Masses 1, 4 and 10 with charges 1, 1 and 3 in a 2D trap, at coupling 0.2

In the 2D continuum (ħ = 1), with no exchange symmetry imposed,
H = p₁²/2 + p₂²/8 + p₃²/20 + r₁²/2 + r₂²/2 + 3r₃²/2 + 0.2/r₁₂ + 0.6/r₁₃ + 0.6/r₂₃.
Bound the lowest energy E.

Final and intermediate bounds are rounded outwards (lower ones down, upper ones up), with their coefficients rounded in the safe direction. Gaps come from the printed bounds.

1. No repulsion. Dropping the positive repulsion leaves independent oscillators, so E ≥ (1 + 1/2 + √30/10) ≥ 2.047.

2. Tangents. By convexity in r², g/r ≥ 3g/(2d) − gr²/(2d³):
d = 1.4: 0.2/r₁₂ ≥ 0.2142 − 0.073r₁₂²/2
d = 1.3: 0.6/r₁₃ ≥ 0.6923 − 0.274r₁₃²/2
d = 1.1: 0.6/r₂₃ ≥ 0.8181 − 0.451r₂₃²/2
The potential is then at least 1.7246 + Σ Kᵢⱼrᵢ·rⱼ/2, with K = [0.653, 0.073, 0.274; 0.073, 0.476, 0.451; 0.274, 0.451, 2.275].

3. A sum of squares. For symmetric B and the mass matrix M, Σ ‖(∇ⱼ + (Br)ⱼ)ψ‖²/(2mⱼ) ≥ 0 says that the kinetic energy plus r·BM⁻¹Br/2 is at least Σ Bᵢᵢ/mᵢ. B = [0.8, 0.05, 0.21; 0.05, 1.31, 0.56; 0.21, 0.56, 4.63] leaves
K − BM⁻¹B = [0.007965, 0.004865, 0.00177; 0.004865, 0.013115, −0.00218; 0.00177, −0.00218, 0.00881],
which is diagonally dominant, hence nonnegative. Dropping it, E ≥ 1.7246 + (0.8 + 1.31/4 + 4.63/10) ≥ 3.315.

4. A Gaussian trial state. In exp(−r·Cr/20), ⟨pᵢ²⟩ = Cᵢᵢ/10, and each Cartesian component has the covariance 5C⁻¹. A component of rᵢⱼ has the variance σ² = 5(C⁻¹ᵢᵢ + C⁻¹ⱼⱼ − 2C⁻¹ᵢⱼ), and ⟨1/rᵢⱼ⟩ = √(π/2)/σ. Take C = [7, 1, 3; 1, 11, 7; 3, 7, 43], whose leading minors are 7, 76, 2868, with C⁻¹ = [424, −22, −26; −22, 292, −46; −26, −46, 76]/2868.
Kinetic energy: 0.05(7 + 11/4 + 43/10) = 0.7025
Trap: 5(424 + 292 + 3·76)/2868 ≤ 1.6458
Repulsion: √(286.8π)·(0.2/√760 + 0.6/√552 + 0.6/√460) ≤ 1.8241
So E ≤ 0.7025 + 1.6458 + 1.8241 ≤ 4.173.

Result: 3.315 ≤ E ≤ 4.173. The gap is 40.4% of the trial energy's rise above step 1, 2.126.

Second case. With no exchange symmetry imposed,
H = p₁²/2 + p₂²/8 + p₃²/20 + r₁²/2 + r₂²/2 + 3r₃²/2 + 0.5/r₁₂ + 1.5/r₁₃ + 1.5/r₂₃.

1. No repulsion. As in the last case.

2. Tangents. By convexity in r², g/r ≥ 3g/(2d) − gr²/(2d³):
d = 1.7: 0.5/r₁₂ ≥ 0.4411 − 0.102r₁₂²/2
d = 1.5: 1.5/r₁₃ ≥ 1.5 − 0.445r₁₃²/2
d = 1.4: 1.5/r₂₃ ≥ 1.6071 − 0.547r₂₃²/2
The potential is then at least 3.5482 + Σ Kᵢⱼrᵢ·rⱼ/2, with K = [0.453, 0.102, 0.445; 0.102, 0.351, 0.547; 0.445, 0.547, 2.008].

3. A sum of squares. B = [0.65, 0.08, 0.4; 0.08, 1.06, 0.76; 0.4, 0.76, 4.11] leaves
K − BM⁻¹B = [0.0129, −0.0016, 0.0054; −0.0016, 0.00594, 0.00124; 0.0054, 0.00124, 0.01439],
which is diagonally dominant, hence nonnegative. Dropping it, E ≥ 3.5482 + (0.65 + 1.06/4 + 4.11/10) ≥ 4.874.

4. A Gaussian trial state. Take C = [6, 1, 5; 1, 9, 9; 5, 9, 38], whose leading minors are 6, 53, 1393, with C⁻¹ = [261, 7, −36; 7, 203, −49; −36, −49, 53]/1393.
Kinetic energy: 0.05(6 + 9/4 + 38/10) = 0.6025
Trap: 5(261 + 203 + 3·53)/1393 ≤ 2.2362
Repulsion: √(139.3π)·(0.5/√450 + 1.5/√386 + 1.5/√354) ≤ 3.7581
So E ≤ 0.6025 + 2.2362 + 3.7581 ≤ 6.597.

Result: 4.874 ≤ E ≤ 6.597. The gap is 37.9% of the trial energy's rise above step 1, 4.55.